The vertical singlet–triplet gap of azete, by partitioning

Azete, C₃H₃N, is the planar ring N–CH–CH–CH, numbered 1 to 4 in that order. The ring atoms lie on a circle in the yz plane, with z pointing from its centre to N1 and numbers increasing from +z towards +y, and outside bonds are radial. It has N1–C2 = 1.28, C2–C3 = 1.55, C3–C4 = 1.34, C4–N1 = 1.55 and C–H = 1.09 Å. Ĥ is the Coulomb Hamiltonian of 4 π electrons (24 more are frozen) in 4 orbitals: π₁² π₂² of Hartree–Fock (RHF) in cc-pVDZ, and the 2 virtual π combinations closest to the STO-3G space. Its rounded integrals define a finite-basis problem, not the continuum one. Energies are in mEh, with totals counted from E(RHF) = −169.648 Eh. The Fock levels are π₁ −521 (34% on N1), π₂ −316 (34% on C3), π₃ 171 (32% on C2) and π₄ 360 (28% on C3). Percentages are uncertified weights of orbitals on atoms and, below, of vectors in excitations i → a of the RHF determinant (only the largest are listed). The active orbitals are then relaxed to minimize the mean energy of the two states below (CASSCF), and keep their names.

Bound G = E(triplet) − E(singlet) between the lowest states of each spin in these orbitals (labels in Cs), from growing sets of perturbatively selected configurations. Bounds are rounded outwards. Widths are taken from the printed bounds; other table entries, intermediate steps and diagnostics use unrounded values.

As an exception, the bounds on G come from the printed bounds on the two energies. The Ritz bound U is rounded up.

Each set starts from the heaviest configuration in its spin's lowest state, as found by an untimed diagonalization. The kept configurations give a Ritz bound U, with residual r. Replacing Ĥ's block among the others by anything smaller gives a lower bound, as a small Schur complement. Two choices are a flat floor q, and a scaled diagonal U + κ(D − U), with D each configuration's mean energy. The best q and κ are found from that whole block, and proved by Cholesky factorizations. For small r, the scaled bound is usually about U − e₂/κ, where e₂ = Σr²/(D − U) is the second-order correction.

The singlet (20 ¹A′ states) starts from RHF's occupations. Its largest second-order terms are 26.4 (π₁ π₂ → π₃ π₄), 11.9 (π₂² → π₄²) and 10.8 (π₂² → π₃²). With a residual norm of 210.71 and q = 122, the flat bound is 62.30 − √(59.70² + 210.71²) ≈ −156.8.
kept | ms | U | ‖r‖ | q | flat bound | e₂ | κ | scaled bound | state that limits κ
1 | 5 | 2.6 | 211 | 122 | −156.8 | 64.5 | 0.31 | −124.0 | 55% π₂² → π₃²
2 | 4 | −7.7 | 213 | 155 | −157.5 | 56.7 | 0.52 | −98.6 | 40% π₁ π₂ → π₃ π₄
4 | 3 | −43.0 | 142 | 157 | −138.9 | 23.0 | 0.73 | −77.5 | 38% π₁ π₂ → π₃²
5 | 3 | −49.6 | 125 | 157 | −115.3 | 17.3 | 0.74 | −73.3 | 34% π₁ π₂ → π₃²
7 | 3 | −61.2 | 75.5 | 157 | −89.7 | 5.81 | 0.75 | −69.4 | 38% π₁ π₂ → π₃²
9 | 3 | −64.9 | 45.6 | 354 | −70.1 | 2.61 | 0.77 | −68.5 | 43% π₁ π₂ → π₃²
With 7 kept, the scaled bound is 1.6 under the uncertified −67.832, and the flat one 22. Plain U − e₂ is no bound: with 1 kept it gives −61.9, above that −67.832.

The triplet (15 ³A′ states) starts from π₂ → π₃. Its largest second-order terms are 24.7 (π₁ → π₄), 11.2 (π₁ π₂² → π₃² π₄) and 3.89 (π₂ → π₄). With a residual norm of 150.27 and q = 119, the flat bound is 89.89 − √(29.11² + 150.27²) ≈ −63.2.
kept | ms | U | ‖r‖ | q | flat bound | e₂ | κ | scaled bound | state that limits κ
1 | 3 | 60.8 | 150 | 119 | −63.2 | 46.8 | 0.25 | −38.1 | 48% π₁ → π₃
2 | 3 | 37.5 | 129 | 121 | −58.7 | 25.6 | 0.32 | −23.2 | 47% π₁ → π₃
3 | 4 | 24.2 | 103 | 121 | −46.0 | 14.4 | 0.35 | −11.3 | 47% π₁ → π₃
4 | 4 | 21.6 | 102 | 204 | −27.7 | 11.0 | 0.46 | −2.0 | 36% π₁ π₂ → π₃²
5 | 4 | 13.4 | 44.7 | 204 | 2.6 | 3.05 | 0.47 | 6.9 | 36% π₁ π₂ → π₃²
9 | 4 | 11.6 | 31.4 | 223 | 4.8 | 1.27 | 0.51 | 8.7 | 40% π₁ π₂ → π₃²
With 5 kept, the scaled bound is 3.4 under the uncertified 10.256, and the flat one 7.7. Plain U − e₂ is no bound: with 1 kept it gives 14.0, above that 10.256.

Row by row, with the better lower bound, G lies in [−40.7, 184.8], [−15.5, 136.1], [31.7, 101.7], [47.6, 94.9], [68.1, 82.8] and [73.6, 80.1]. The last is [2.00, 2.18] eV, with a width of 8.3% of the uncertified |G| = 78.09 mEh. In this space the singlet is lower, as row 3 is the first to show.